Whole electrons as constraints: the cyanide ion (CN⁻) as its bond stretches, (6e, 6o)

The bond length is set to r = 1.18, 2.4, 3 and 3.8 Å. At each point H is the Coulomb Hamiltonian of 6 electrons in the 6 active orbitals of a ¹A₁ CASSCF/cc-pVTZ solution, with 4 inner orbitals (4 a₁) kept full. This finite model is defined by its integrals in double precision, and its lower bounds say nothing about the continuum.

The active orbitals are rotated to diagonalize their Löwdin population on one side of the bond, A (C), assigned to A if that exceeds ½, and made natural within each side. At 3.8 Å, A has orbitals 1, 2 and 3 of these (C2v labels):
1 (b₁): C 2pπ
2 (b₂): C 2pπ
3 (a₁): C 2pσ
4 (a₁): N 2pσ
5 (b₁): N 2pπ
6 (b₂): N 2pπ

E(r) is H's lowest singlet eigenvalue, in millihartree (mEh) from −92.442 hartree, and the stretching energy is E(3.8 Å) − E(1.18 Å). Do the density-matrix lower bounds share out fractions of an electron, and what does it buy to forbid that?

Energy bounds are rounded outwards (lower ones down, upper ones up). The gaps and percentages that follow come from the printed numbers.

⟨H⟩ is linear in the one- and two-electron density matrices (the moments), so its minimum under conditions that every state obeys is a lower bound, here certified in interval arithmetic. The minimizing moments are called the optimum. With annihilators a, occupations n = a†a and their total N, ⟨B†B⟩ ≥ 0 for any linear combination B of monomials aa (D), a†a† (Q) or a†a (G). For aaa (T1) or a†aa (T2), the three-electron terms cancel in ⟨B†B + BB†⟩ ≥ 0. The moments are spin-invariant, and obey the sum rules ⟨X(N − 6)⟩ = ⟨XS_z⟩ = 0 for X = 1 or a†a.

A count K, meaning a sum of occupations with integer coefficients, has integer eigenvalues, so ⟨(K − j)(K − j − 1)⟩ ≥ 0 for every whole j. This cut is linear in the moments. It says that if ⟨K⟩ has the fractional part f, then K's variance is at least f(1 − f), where G only asks for 0.

Full CI gives a numerically exact trial state Ψ, and a stretching energy of 347.422 mEh. Each lower bound below is followed by its gap to the trial energy, as a share of that. N_A counts the active electrons on A, and is listed by its mean and variance (rounded and uncertified). A ! marks a variance that no state could have.
r | E ≤ | N_A in Ψ | E ≥ by DQG | its N_A | E ≥ by DQG+T1+T2 | its N_A
1.18 Å | −0.106 | 2.714, 0.840 | −3.50 (0.98%) | 2.715, 0.816 | −0.702 (0.17%) | 2.714, 0.834
2.4 Å | 322.15 | 2.810, 0.202 | 302.94 (5.5%) | 2.740, 0.146 ! | 315.39 (1.9%) | 2.758, 0.171 !
3 Å | 342.039 | 2.945, 0.060 | 328.90 (3.8%) | 2.833, 0.053 ! | 336.21 (1.7%) | 2.847, 0.049 !
3.8 Å | 347.316 | 2.990, 0.010 | 337.85 (2.7%) | 2.849, 0.012 ! | 339.52 (2.2%) | 2.850, 0.008 !
So at 3.8 Å, DQG and DQG+T1+T2 share the charge between the sides as no state or mixture of states could.

At 3.8 Å, Ψ has the leading weights |111111⟩ 0.9895, |110211⟩ 0.0094, |112011⟩ 0.0004, |011121⟩ 0.0003 (digits are occupations), and the mean occupations 1.00, 1.00, 0.99, 1.01, 1.00, 1.00. The DQG optimum has 0.97, 0.97, 0.91, 1.06, 1.05, 1.05. A search over coefficients 0 and ±1 now adds, one at a time, cuts that are violated by over 0.001 (n with no arrow counts both spins). Each line describes the optimum under the cuts above it, only the first few are shown, and a sum marked ≈ was taken before rounding.

From DQG, where E ≥ 337.85:
K = N_A = n₁ + n₂ + n₃ has the mean 0.969 + 0.969 + 0.911 ≈ 2.849 and, from its terms' variances and covariances, the variance 0.030 + 0.030 + 0.081 + 2(0.004 − 0.034 − 0.034) ≈ 0.012, below 0.849×0.151 = 0.128 (in Ψ, 2.990 and 0.010). Imposing ⟨(K − 2)(K − 3)⟩ ≥ 0 gives E ≥ 346.353, with 90% of the gap closed.

From DQG+T1+T2, where E ≥ 339.52:
K = N_A = n₁ + n₂ + n₃ has the mean 2.850 and the variance 0.008, below 0.850×0.150 = 0.128 (in Ψ, 2.990 and 0.010). Imposing ⟨(K − 2)(K − 3)⟩ ≥ 0 gives E ≥ 347.126, with 98% of the gap closed.

At 2.4 Å, the orbitals are 1 [C 2pπ, b₁], 2 [C 2pπ, b₂], 3 [C 2pσ, a₁], 4 [N 2pσ, a₁], 5 [N 2pπ, b₁] and 6 [N 2pπ, b₂], with the first 3 on A. Ψ has the leading weights |111111⟩ 0.747, |110211⟩ 0.157, |011121⟩ 0.024, |101112⟩ 0.024, and the mean occupations 0.98, 0.98, 0.86, 1.14, 1.02, 1.02. The DQG optimum has 0.96, 0.96, 0.83, 1.17, 1.04, 1.04.

From DQG, where E ≥ 302.94:
K = N_A = n₁ + n₂ + n₃ has the mean 0.956 + 0.956 + 0.827 ≈ 2.740 and, from its terms' variances and covariances, the variance 0.057 + 0.057 + 0.215 + 2(0.009 − 0.050 − 0.050) ≈ 0.146, below 0.740×0.260 = 0.192 (in Ψ, 2.810 and 0.202). Imposing ⟨(K − 2)(K − 3)⟩ ≥ 0 gives E ≥ 304.71, with 9.2% of the gap closed.

From DQG+T1+T2, where E ≥ 315.39:
K = N_A = n₁ + n₂ + n₃ has the mean 2.758 and the variance 0.171, below 0.758×0.242 = 0.183 (in Ψ, 2.810 and 0.202). Imposing ⟨(K − 2)(K − 3)⟩ ≥ 0 gives E ≥ 315.51, with 1.8% of the gap closed.

The lower bounds after a few rounds of such cuts, with the share of each gap that the cut for N_A alone closes, and that all of them close (– if the search found none violated by over 0.001, or there was no gap):
r | DQG and cuts | N_A alone | all cuts | DQG+T1+T2 and cuts | N_A alone | all cuts
1.18 Å | −3.50 (0.98%) | – | – | −0.702 (0.17%) | – | –
2.4 Å | 304.71 (5.0%) | 9.2% (E ≥ 304.71) | 9.2% | 315.51 (1.9%) | 1.8% (E ≥ 315.51) | 1.8%
3 Å | 335.77 (1.8%) | 52% (E ≥ 335.77) | 52% | 340.201 (0.53%) | 68% (E ≥ 340.201) | 68%
3.8 Å | 346.353 (0.28%) | 90% (E ≥ 346.353) | 90% | 347.126 (0.055%) | 98% (E ≥ 347.126) | 98%

At 3.8 Å, DQG with cuts (0.2 s, the whole search included) is tighter than DQG+T1+T2 without (0.4 s). In this orbital space the stretching energy is at least 337.85 − (−0.106) = 337.956 mEh by DQG, and at least 347.126 − (−0.106) = 347.232 by DQG+T1+T2 and cuts.